A local average in the attractive lattice gas on the honeycomb lattice with third neighbours

The infinite honeycomb lattice with third neighbours has sites A and B in each cell (x,y). The bonds are A–B, A–B(−1,0), A–B(0,−1), A–B(−1,−1), A–B(−1,1), A–B(1,−1) and their translates, where a bare letter means cell 0. Each site holds n = 0 or 1 particles. The Boltzmann weight has a factor (5/3)^(nᵢnⱼ) for each bond and (1/2)^nᵢ for each site. Bound ⟨nᵢ⟩ on site A, averaged over the lattice's symmetries, in any periodic Gibbs state.

Bounds are rounded outwards (lower ones down, upper ones up), and the gaps between them come from the printed numbers.

Averaging over lattice symmetries keeps a state Gibbs. In a Gibbs state any finite set of free sites has Boltzmann probabilities given its boundary (the Dobrushin–Lanford–Ruelle equations), but the boundary's distribution is unknown. So any quantity's average lies between its least and greatest conditional mean, and terms that average to zero by symmetry may be added to it first. The tables give these conditional means, with one boundary state for each distinct row of means, and in each ⟨X⟩ is the wanted average.

Let site 0 = A be free, with the boundary 1 = B, 2 = B(−1,0), 3 = B(0,−1), 4 = B(−1,−1), 5 = B(−1,1), 6 = B(1,−1). Take X = n₀ and Y = (n₁ + n₂ + n₃ + n₄ + n₅ + n₆)/6. By symmetry ⟨X⟩ = ⟨Y⟩.
boundary | odds 0:1 | X | Y | X + (25/18)(X − Y) | X + (5/12)(X − Y)
000000 | 2:1 | 1/3 | 0 | 0.7963 | 0.472
000001 | 6:5 | 5/11 | 1/6 | 0.854 | 0.574
000011 | 18:25 | 25/43 | 1/3 | 0.926 | 0.685
000111 | 54:125 | 125/179 | 1/2 | 0.974 | 0.781
001111 | 162:625 | 625/787 | 2/3 | 0.971 | 0.847
011111 | 486:3125 | 0.8654 | 5/6 | 0.910 | 0.879
111111 | 1458:15625 | 0.91465 | 1 | 0.7961 | 0.8791
X + (25/18)(X − Y) is least at 111111, so ⟨X⟩ ≥ 0.7961. X + (5/12)(X − Y) is greatest at 111111, so ⟨X⟩ ≤ 0.8791.

Using every such identity gives a linear program for the boundary states' probabilities. Each row below adds one set of free sites, which replaces any that it contains. Gaps are relative to |⟨nᵢ⟩|, which is 0.868 at the last row's midpoint.
region added | unknowns | ⟨nᵢ⟩ ≥ | ⟨nᵢ⟩ ≤ | gap | time
each single site | 20 | 0.796 | 0.879 | 9.6% | <0.01 s
B(−1,−1), A | 288 | 0.8634 | 0.8724 | 1.0% | 0.05 s
B(−1,0), A | 576 | 0.8634 | 0.8719 | 0.98% | 0.3 s

In row 2, the range is [0.3793, 0.9103] from one region and its own symmetries alone, [0.8086, 0.8768] with identities between single sites and [0.8626, 0.8726] with those between pairs. The largest shifts, in total variation, that each neighbour alone can cause in a site's distribution sum to as much as 6×60/473 ≈ 0.761, so Dobrushin's criterion proves the Gibbs state unique. With the weight (5/3)^(nᵢnⱼ) changed to w^(nᵢnⱼ), row 2 gives [0.4505, 0.4510] at w = 6/5, [0.5688, 0.5712] at w = 4/3, [0.9911, 0.9913] at w = 5/2 and [0.9995, 0.9996] at w = 4.